Temple's bound for H₆⁵⁺ as a piece of the simple cubic lattice

Nuclei 1–6, each of charge 1, are fixed at (0,1,0), (0,1,1), (1,0,1), (1,1,1), (2,1,1) and (2,2,1), in units of 2.5. An electron in ℝ³, at distances r₁, …, r₆ from them, has H = −½Δ − 1/r₁ − … − 1/r₆ in atomic units. We enclose its ground energy E from a trial function's mean ⟨H⟩ and variance σ².

Bounds are rounded outwards (lower ones down, upper ones up), and gaps come from the printed numbers. Each basis's ⟨H⟩ and Eckart's numerator are rounded up, and ρ and Eckart's denominator down.

The point group is C₁, and no two sites are equivalent. The distances, which the sums use unrounded, are
site | to 1 | to 2 | to 3 | to 4 | to 5 | to 6 | others' charge/distance, summed | ⟨H⟩ in its 1s orbital
1 | 0 | 2.5 | 4.33 | 3.54 | 5.59 | 6.12 | 1.26 | −1.75
2 | 2.5 | 0 | 3.54 | 2.5 | 5 | 5.59 | 1.46 | −1.94
3 | 4.33 | 3.54 | 0 | 2.5 | 3.54 | 5.59 | 1.38 | −1.86
4 | 3.54 | 2.5 | 2.5 | 0 | 2.5 | 3.54 | 1.77 | −2.24
5 | 5.59 | 5 | 3.54 | 2.5 | 0 | 2.5 | 1.46 | −1.94
6 | 6.12 | 5.59 | 5.59 | 3.54 | 2.5 | 0 | 1.20 | −1.69

If ρ is at most the next level, then ⟨(H−E)(H−ρ)⟩ ≥ 0, so E ≥ ⟨H⟩ − σ²/(ρ − ⟨H⟩) once ⟨H⟩ < ρ. Birman–Schwinger with N Sturmian shells on each of the 6 sites and a bounded tail certifies these floors under the first three levels:
N | lowest | second | third | time
2 | −3.60 | −3.58 | −3.57 | 70 ms
4 | −2.44 | −2.27 | −2.18 | 0.1 s
6 | −2.34 | −2.06 | −1.93 | 0.5 s
8 | −2.317 | −2.023 | −1.880 | 2.9 s
So take ρ = −2.03.

As a first trial function u, add up
e^(−r₁²);
3e^(−r₂²);
2e^(−r₃²);
3e^(−0.12r₄²) + 10e^(−r₄²);
3e^(−r₅²);
e^(−r₆²).
With T = −½Δ and V = T − H, normalized u has ⟨T⟩ = 0.482, ⟨V⟩ = 2.706, ‖Tu‖² = 0.877, 2⟨Tu,Vu⟩ = 3.767 and ⟨V²⟩ = 8.308. So ⟨H⟩ is in [−2.224, −2.223] and σ² = ‖Hu‖² − ⟨H⟩² ≈ 0.877 − 3.767 + 8.308 − 4.944, from unrounded integrals, is at most 0.475, which gives E ≥ −2.224 − 0.475/0.193 ≥ −4.69.

Now give each site Gaussians with exponents 0.025×2.5ʲ, j = 0–31 for s, 1–10 for p, 1–6 for d and 2–4 for f; the interval integrals take 42 s. Temple uses the Ritz vector, and Lehmann's bound is Temple's maximized over the basis, which grows in j or in angular momentum, whichever gives the smaller σ². The split is the percentage of σ² within 0.12 of a site, from 0.12 to 1.2, and beyond 1.2 (uncertified).
basis | size | ⟨H⟩ | σ² ≤ | split | Temple | Lehmann | its gap/(−E)
s, j≤3 | 24 | −2.242 | 0.358 | 38/52/10 | −3.94 | −3.79 | 67%
s, j≤6 | 42 | −2.290 | 0.240 | 80/15/5 | −3.22 | −3.08 | 34%
s, j≤10 | 66 | −2.292 | 0.0665 | 66/17/17 | −2.55 | −2.53 | 10%
s, j≤15 | 96 | −2.2923 | 0.0276 | 18/41/41 | −2.398 | −2.387 | 4.1%
sp, j≤15 | 276 | −2.3044 | 0.00732 | 60/17/23 | −2.332 | −2.330 | 1.1%
sp, j≤20 | 306 | −2.3044 | 0.00348 | 14/37/49 | −2.318 | −2.316 | 0.50%
spd, j≤20 | 486 | −2.30535 | 0.000594 | 75/11/14 | −2.3076 | −2.3075 | 0.093%
spd, j≤25 | 516 | −2.305353 | 0.000199 | 24/33/43 | −2.30608 | −2.30600 | 0.028%
spdf, j≤25 | 642 | −2.305375 | 7.47×10⁻⁵ | 64/18/18 | −2.30565 | −2.30561 | 0.010%
spdf, j≤31 | 678 | −2.3053756 | 3.25×10⁻⁵ | 18/42/40 | −2.305494 | −2.305460 | 0.0037%
In the last row Temple's bound is 3.25×10⁻⁵/0.275 ≈ 0.00012 under ⟨H⟩, and beats the Sturmian floor −2.317.

Raising the top exponent from 6.1 to 238 divides σ² by 3.6 and lifts Temple's bound by 0.67, while the unrounded ⟨H⟩ moves by 0.002. A missing cusp costs variance in proportion to (charge × ψ)² at the site. The best ψ has |ψ| = 0.065 at {1}, |ψ| = 0.18 at {2}, |ψ| = 0.16 at {3}, |ψ| = 0.52 at {4}, |ψ| = 0.17 at {5} and |ψ| = 0.047 at {6}, which, counting every site, predicts shares of 1%, 9%, 7%, 74%, 8% and 1%; within 0.12 of the sites, the row s, j≤6 has 1%, 9%, 6%, 75%, 8% and 1%.

Leaving out some of the 678 functions moves the two unrounded bounds as follows:
left out | ⟨H⟩ rises by | Lehmann falls by
j>10 | 6.5×10⁻⁶ | 0.14
exponents up to 0.0625 | 2.3×10⁻⁷ | 3.1×10⁻⁶
p | 0.00091 | 0.015
d | 0.00060 | 0.0067
f | 2.2×10⁻⁵ | 0.00039
those on {1} | 0.00070 | 0.0022
those on {2} | 0.0044 | 0.0075
those on {3} | 0.0039 | 0.022
those on {4} | 0.043 | 0.48
those on {5} | 0.0041 | 0.0064
those on {6} | 0.00039 | 0.0015

The second level's floor from N = 2, −3.58, is under E itself and can't serve as ρ. With ρ = −2.27 from N = 4, Temple's last gap would be 0.00092 in place of 0.00012. Lehmann's method with two levels under ρ = −1.88 gives E ≥ −2.305430. Its floor for the second level, with the second Ritz value, puts that level in [−2.00301, −2.00285], which is [0.30236, 0.30258] above E. By Eckart's inequality, at most (⟨H⟩ − E)/(ρ − E) ≤ 5.5×10⁻⁵/0.275 ≤ 0.00020 of the last Ritz vector's squared norm lies outside the true state. Altogether −2.30543 ≤ E ≤ −2.3053756.